Proving Temple's hypothesis for ¹Σ⁺, ³Σ⁺ and ³Π in He₂H³⁺ (line with spacings R and 3R/2, R = 1.25 bohr)

Two electrons move in the continuum around fixed nuclei: He(1), He(2) and H lie on a line in that order, with spacings R and 3R/2, where R = 1.25. In atomic units Ĥ = h₁ + h₂ + 1/r₁₂, with h = −∇²/2 − 2/r_He(1) − 2/r_He(2) − 1/r_H. Energies omit the nuclear repulsion, 4/1.25 + 2/1.875 + 2/3.125 ≈ 4.907. The point group is C∞v, of whose rotations about the z axis only multiples of 45° are used to sort the states. In each of the sectors ¹Σ⁺ (totally symmetric), ³Σ⁺ and ³Π (transforming like x), the levels are E₀ ≤ E₁ ≤ …, with each multiplet counted once. How much repulsion must a bound on E₁ keep for Temple's inequality to bound E₀?

Bounds are rounded outwards (lower ones and ρ down, upper ones up). Gaps and widths come from the printed numbers, and the gaps are rounded up.

For a normalized ψ of K symmetrized correlated Gaussians, λ = ⟨Ĥ⟩ is an upper bound and r = (Ĥ − λ)ψ is the residual. If λ < ρ ≤ E₁, then (Ĥ − E₀)(Ĥ − ρ) ≥ 0, which gives Temple's E₀ ≥ λ − ‖r‖²/(ρ − λ). Even with half its kinetic energy, h is certified to stay above −6.7. So with T the electrons' kinetic energy and any s > 0, Ĥ + c ≥ (T + s)/2 for c = 13.4 + s/2. Dividing the product by Ĥ + c discounts the residual's short wavelengths, and gives the weighted bound E₀ ≥ λ − μ(ρ + c)/(ρ − λ) for a certified μ ≥ 2⟨r|(T + s)⁻¹|r⟩. Both norms are rounded up far enough to cover the rounding of λ.

The states of h below −0.599 are counted by the eigenvalues above 1 of its Birman–Schwinger kernel. Expanding that in 1950 Sturmians, with a bound on the rest, shows that eigenvalue number 31 is at most 0.979, so there are only 30: 10×σ + 6×π + 3×δ + φ. Gaussian orbitals |i⟩ approximate those, and 4×σ + 2×π more, marked °, allow for correlation. Bounds on their residuals prove h ≥ Σ eᵢ|i⟩⟨i| − 0.599(1 − P), where P projects on all 38. These are the main ones used below, with their radius about the centre of charge, their mean inverse distance from each kind of centre (which shows where they sit) and their e:

orbital | √⟨r²⟩ | ⟨1/r_He(1)⟩ | ⟨1/r_He(2)⟩ | ⟨1/r_H⟩ | e
1σ | 0.954 | 1.39 | 1.64 | 0.44 | −4.402
2σ | 1.26 | 1.54 | 1.33 | 0.46 | −3.222
3σ | 2.10 | 0.44 | 0.72 | 1.12 | −2.052
1π | 1.69 | 0.68 | 0.75 | 0.40 | −2.011
4σ | 2.4 | 0.61 | 0.52 | 0.44 | −1.565
2π | 2.5 | 0.49 | 0.49 | 0.45 | −1.323
5σ | 2.8 | 0.56 | 0.52 | 0.31 | −1.294
3π | 3.5 | 0.37 | 0.41 | 0.29 | −1.047
6σ | 3.7 | 0.35 | 0.46 | 0.48 | −1.024
4π | 3.7 | 0.34 | 0.33 | 0.36 | −0.827
5π | 4.8 | 0.28 | 0.28 | 0.26 | −0.745
10σ | 6.2 | 0.22 | 0.27 | 0.27 | −0.618
7π° | 2.7 | 0.99 | 0.69 | 0.35 | −0.268
14σ° | 2.7 | 0.76 | 1.93 | 0.54 | 0.020

Without repulsion a configuration has its bare energy, the sum of its e. A state with an electron outside P is only known to lie above −4.402 − 0.599 = −5.001, a ceiling on every bound from these orbitals. Bazley's projection restores part of the repulsion: by Cauchy–Schwarz, 1/r₁₂ is at least the operator that is (Q r₁₂ Q)⁻¹ on a set Q of configurations and 0 elsewhere, so that replacement lowers every level. A bound is set either by an eigenvalue of the matrix inside Q or by something left outside. Q starts from the lowest two configurations. Each later step adds the lowest one outside if that holds the bound down, and otherwise the one that gains most at that step. The first few give a certificate: with their bare energies D on a diagonal and a rounded matrix M ≥ Q r₁₂ Q, completing squares in D + M⁻¹ − x leaves as many negative ones as there are eigenvalues below x. That is done with the exact M⁻¹ and shown rounded, without terms under 0.0005, and rounding M and x can leave it a little below the table's row for the same configurations. The conclusions use each table's last row, and not these short certificates. Each table also shows how far below λ the two bounds on E₀ fall with that ρ, rounded up.

¹Σ⁺ has 14·15/2 (σ⊗σ) + 8·9/2 (π⊗π) + 3·4/2 (δ⊗δ) + 1·2/2 (φ⊗φ) = 148 configurations. With K = 256 (36 s), λ = −7.7275230, ‖r‖² = 0.0983, s = 2, c = 14.4 and μ = 3.36×10⁻⁶.

added to Q | its bare energy | ρ set by | ρ | ρ − λ | Temple gap | weighted gap
nothing |  | 1σ 2σ | −7.624 | 0.1035230 | 0.950 | 0.0002200
(1σ)² | −4.402 − 4.402 = −8.804 | 1σ 2σ | −7.624 | 0.1035230 | 0.950 | 0.0002200
1σ 2σ | −4.402 − 3.222 = −7.624 | Q's matrix | −6.651 | 1.0765230 | 0.0914 | 0.0000242
1σ 5σ | −4.402 − 1.294 = −5.696 | Q's matrix | −6.638 | 1.0895230 | 0.0903 | 0.0000240
1σ 14σ° | −4.402 + 0.020 = −4.382 | Q's matrix | −6.630 | 1.0975230 | 0.0896 | 0.0000238
2σ 4σ | −3.222 − 1.565 = −4.787 | Q's matrix | −6.622 | 1.1055230 | 0.0890 | 0.0000237
1σ 3σ | −4.402 − 2.052 = −6.454 | Q's matrix | −6.616 | 1.1115230 | 0.0885 | 0.0000236
all 148 |  | Q's matrix | −6.530 | 1.1975230 | 0.0821 | 0.0000221

Dropping the repulsion already gives ρ > λ. For the first three, with x = −6.639:

rows of M | rows of M⁻¹, to four decimals | diagonal of D + M⁻¹ − x
1.122  −0.027  0.055 | 0.8926  0.0197  −0.0172 | −1.2724
−0.027  1.029  −0.225 | 0.0197  0.9910  0.0853 | 0.0060
0.055  −0.225  2.602 | −0.0172  0.0853  0.3921 | 1.3351

The quadratic form is about 1.335(v₃ − 0.013v₁ + 0.064v₂)² − 1.273(v₁ − 0.016v₂)² + 0.0009v₂². Outside Q nothing is below 1σ 3σ at −6.454, so E₁ ≥ −6.639, against the table's −6.638.

³Σ⁺ has 14·13/2 (σ⊗σ) + 8·7/2 (π⊗π) + 3·2/2 (δ⊗δ) = 122 configurations. With K = 256 (36 s), λ = −6.9293154, ‖r‖² = 0.130, s = 2, c = 14.4 and μ = 4.66×10⁻⁶.

added to Q | its bare energy | ρ set by | ρ | ρ − λ | Temple gap | weighted gap
nothing |  | 1σ 3σ | −6.454 | 0.4753154 | 0.274 | 0.0000780
1σ 2σ | −4.402 − 3.222 = −7.624 | 1σ 3σ | −6.454 | 0.4753154 | 0.274 | 0.0000780
1σ 3σ | −4.402 − 2.052 = −6.454 | Q's matrix | −6.028 | 0.9013154 | 0.145 | 0.0000433
1σ 6σ | −4.402 − 1.024 = −5.426 | Q's matrix | −6.018 | 0.9113154 | 0.143 | 0.0000429
2σ 3σ | −3.222 − 2.052 = −5.274 | Q's matrix | −6.012 | 0.9173154 | 0.142 | 0.0000427
1σ 14σ° | −4.402 + 0.020 = −4.382 | Q's matrix | −6.008 | 0.9213154 | 0.142 | 0.0000425
1σ 10σ | −4.402 − 0.618 = −5.020 | Q's matrix | −6.003 | 0.9263154 | 0.141 | 0.0000423
all 122 |  | Q's matrix | −5.991 | 0.9383154 | 0.139 | 0.0000418

Dropping the repulsion already gives ρ > λ. For the first three, with x = −6.019:

rows of M | rows of M⁻¹, to four decimals | diagonal of D + M⁻¹ − x
1.608  −0.176  −0.063 | 0.6281  0.0505  0.0181 | −0.9769
−0.176  2.378  −0.529 | 0.0505  0.4385  0.0641 | 0.0035
−0.063  −0.529  3.669 | 0.0181  0.0641  0.2821 | 0.8751

The quadratic form is about −0.977(v₁ − 0.052v₂ − 0.018v₃)² + 0.875(v₃ + 0.074v₂)² + 0.0013v₂². Outside Q nothing is below 1σ 4σ at −5.967, so E₁ ≥ −6.019, against the table's −6.018.

³Π has 14·8 (σ⊗π) + 8·3 (π⊗δ) + 3·1 (δ⊗φ) = 139 configurations. With K = 256 (60 s), λ = −5.809368, ‖r‖² = 0.0973, s = 5, c = 15.9 and μ = 1.78×10⁻⁵. This ψ also reaches ³Φ, which Bazley's bound puts above −5.001.

added to Q | its bare energy | ρ set by | ρ | ρ − λ | Temple gap | weighted gap
nothing |  | 1σ 2π | −5.725 | 0.084368 | 1.16 | 0.002147
1σ 1π | −4.402 − 2.011 = −6.413 | 1σ 2π | −5.725 | 0.084368 | 1.16 | 0.002147
1σ 2π | −4.402 − 1.323 = −5.725 | 1σ 3π | −5.449 | 0.360368 | 0.271 | 0.000517
1σ 3π | −4.402 − 1.047 = −5.449 | Q's matrix | −5.326 | 0.483368 | 0.202 | 0.000390
1σ 5π | −4.402 − 0.745 = −5.147 | Q's matrix | −5.320 | 0.489368 | 0.199 | 0.000385
1σ 7π° | −4.402 − 0.268 = −4.670 | Q's matrix | −5.313 | 0.496368 | 0.197 | 0.000380
2σ 4π | −3.222 − 0.827 = −4.049 | Q's matrix | −5.311 | 0.498368 | 0.196 | 0.000379
all 139 |  | Q's matrix | −5.303 | 0.506368 | 0.193 | 0.000373

Dropping the repulsion already gives ρ > λ. For the first three, with x = −5.326:

rows of M | rows of M⁻¹, to four decimals | diagonal of D + M⁻¹ − x
1.839  −0.121  −0.429 | 0.5616  0.0222  0.0700 | −0.5254
−0.121  2.516  0.173 | 0.0222  0.3997  −0.0176 | 0.0007
−0.429  0.173  3.385 | 0.0700  −0.0176  0.3052 | 0.1822

The quadratic form is about −0.525(v₁ − 0.042v₂ − 0.133v₃)² + 0.192(v₃ − 0.077v₂)² + 0.0006v₂². Outside Q nothing is below 2σ 1π at −5.233, so E₁ ≥ −5.326.

Below, E₀ is enclosed by λ and the smallest gap. Separate Ritz calculations bound E₁ from above. The width of E₀'s enclosure is given relative to the ionization energy (the ion's ground energy, from a separate trial function, less this level's upper bound: −4.399 + 7.727 = 3.328 for ¹Σ⁺, −4.399 + 6.929 = 2.530 for ³Σ⁺, −4.399 + 5.809 = 1.410 for ³Π).

sector | leading configurations of E₀ → E₁ (uncertified) | E₀ | width | E₁ | E₁ − E₀
¹Σ⁺ | (1σ)² (96%) → 1σ 2σ (88%) | [−7.7275451, −7.7275230] | 0.00066% | [−6.53, −6.447] | [1.197, 1.281]
³Σ⁺ | 1σ 2σ (99%) → 1σ 3σ (97%) | [−6.9293572, −6.9293154] | 0.0017% | [−5.991, −5.979] | [0.938, 0.951]
³Π | 1σ 1π (96%) → 1σ 2π (92%) | [−5.809741, −5.809368] | 0.026% | [−5.303, −5.287] | [0.506, 0.523]

The lowest triplet is ³Σ⁺, as the same methods give ³Π ≥ −5.809741, ³Δ ≥ −5.168 and at least −5.001 in every other sector.